Be³⁺ in a spherical cavity with a screening cloud: hypervirial bounds

In atomic units, H = −½∇² − 4/r + 9 − 12r² acts in the 3D continuum region r < 0.5, with ψ = 0 at r = 0.5. The terms after the first two are the potential of a uniform cloud of charge −3 that fills the ball. Use moments of the density to locate E, the second level with ℓ = 2, and its force on the wall at r = R = 0.5, meaning −∂E/∂R at fixed potential. Levels are counted within that sector.

Bounds, including intermediate ones, are rounded outwards (lower ones down, upper ones up). Gaps come from the printed numbers.

With r = ½x and e = ½E, u = r × (radial function) obeys −u″ + Qu = eu, where Q = 6/x² − 4/x + 9/2 − (3/2)x². Let ∫u² dx = 1 and w = u′(1)². For g(0) = 0, the commutator with g∂ + ∂g gives ⟨Dg⟩ = g(1)w, where Dg = ½g‴ + 2(e − Q)g′ − Q′g. So
  g = x: w = 2e + 4⟨1/x⟩ − 9 + 6⟨x²⟩
  g = x²: w = 4e⟨x⟩ − 12⟨1/x⟩ + 12 − 18⟨x⟩ + 9⟨x³⟩
  g = x³: w = 6e⟨x²⟩ − 21 + 20⟨x⟩ − 27⟨x²⟩ + 12⟨x⁴⟩
  g = x⁴: w = 8e⟨x³⟩ − 24⟨x⟩ + 28⟨x²⟩ − 36⟨x³⟩ + 15⟨x⁵⟩
  g = x⁵: w = 10e⟨x⁴⟩ − 18⟨x²⟩ + 36⟨x³⟩ − 45⟨x⁴⟩ + 18⟨x⁶⟩
  g = x⁶: w = 12e⟨x⁵⟩ + 44⟨x⁴⟩ − 54⟨x⁵⟩ + 21⟨x⁷⟩
  g = x⁷: w = 14e⟨x⁶⟩ + 33⟨x⁴⟩ + 52⟨x⁵⟩ − 63⟨x⁶⟩ + 24⟨x⁸⟩
  g = x⁸: w = 16e⟨x⁷⟩ + 84⟨x⁵⟩ + 60⟨x⁶⟩ − 72⟨x⁷⟩ + 27⟨x⁹⟩
If Dg > 0 inside and g(1) ≤ 0, the two sides have opposite signs, so no level has that e. Dg is linear in e, so checking two energies excludes all between. The windows below are placed knowing the levels, from local-energy bounds.

g = 5x − 84x² + 604x³ − 2313x⁴ + 4828x⁵ − 5469x⁶ + 3155x⁷ − 726x⁸ has g(1) = 0 and
  x·Dg = e(10x − 336x² + 3624x³ − 18504x⁴ + 48280x⁵ − 65628x⁶ + 44170x⁷ − 11616x⁸) + 1028 − 13737x + 69104x² − 167946x³ + 256320x⁴ − 346533x⁵ + 363707x⁶ − 155421x⁷ − 62577x⁸ + 75720x⁹ − 19602x¹⁰.
At e = 38 that is 1028 − 13357x + 56336x² − 30234x³ − 446832x⁴ + 1488107x⁵ − 2130157x⁶ + 1523039x⁷ − 503985x⁸ + 75720x⁹ − 19602x¹⁰, which stays above 0.18 on 0 < x < 1, coming closest near x = 0.67.
At e = 54 that is 1028 − 13197x + 50960x² + 27750x³ − 742896x⁴ + 2260587x⁵ − 3180205x⁶ + 2229759x⁷ − 689841x⁸ + 75720x⁹ − 19602x¹⁰, which stays above 1.4 on 0 < x < 1, coming closest near x = 0.42.
This excludes 38 ≤ e ≤ 54.

g = 5x − 76x² + 492x³ − 1601x⁴ + 2349x⁵ − 4837x⁷ + 6649x⁸ − 3808x⁹ + 827x¹⁰ has g(1) = 0 and
  x·Dg = e(10x − 304x² + 2952x³ − 12808x⁴ + 23490x⁵ − 67718x⁷ + 106384x⁸ − 68544x⁹ + 16540x¹⁰) + 932 − 11289x + 49632x² − 100364x³ + 141516x⁴ − 259422x⁵ + 282977x⁶ + 151905x⁷ − 529268x⁸ + 255212x⁹ + 105093x¹⁰ − 114240x¹¹ + 27291x¹².
At e = 57 that is 932 − 10719x + 32304x² + 67900x³ − 588540x⁴ + 1079508x⁵ + 282977x⁶ − 3708021x⁷ + 5534620x⁸ − 3651796x⁹ + 1047873x¹⁰ − 114240x¹¹ + 27291x¹², which stays above 0.83 on 0 < x < 1, coming closest near x = 0.49.
At e = 64 that is 932 − 10649x + 30176x² + 88564x³ − 678196x⁴ + 1243938x⁵ + 282977x⁶ − 4182047x⁷ + 6279308x⁸ − 4131604x⁹ + 1163653x¹⁰ − 114240x¹¹ + 27291x¹², which stays above 0.1 on 0 < x < 1, coming closest near x = 0.25.
This excludes 57 ≤ e ≤ 64.

Local-energy bounds show that the second level is the only one between e = 64 and 112, with the next Δ ≈ 68.0 higher. For each degree of g, linear programs extend chains of excluded windows inwards from those two values until the steps become small, each aimed part of the way to the known level and checked exactly. On what is left, any g with g(1) = 1 puts w between the extremes of Dg.
degree | new windows | e ≥ | e ≤ | gap/Δ | w ≥ | w ≤ | seconds
4 | 0 | 64 | 112 | 0.71 | – | – | 0.05
6 | 0 | 64 | 112 | 0.71 | – | – | 0.06
8 | 0 | 64 | 112 | 0.71 | – | – | 0.09
10 | 5 | 71 | 112 | 0.60 | – | – | 0.2
12 | 11 | 77.0 | 82.2 | 0.076 | 155 | 166 | 0.5
14 | 10 | 78.16 | 78.73 | 0.0084 | 157.8 | 159.0 | 0.6
16 | 13 | 78.431 | 78.485 | 7.9e-4 | 158.36 | 158.47 | 1
The best of these give 156.86 ≤ E ≤ 156.97, and the force w/(2R³) = w/0.25 lies between 633.44 and 633.88.

The eigenfunction has e ≈ 78.45, ⟨1/x⟩ ≈ 2.0652, ⟨x⟩ ≈ 0.57052 and ⟨x²⟩ ≈ 0.37301 (uncertified), so the first relation reads w ≈ 156.90 + 8.26 − 9.00 + 2.24 ≈ 158.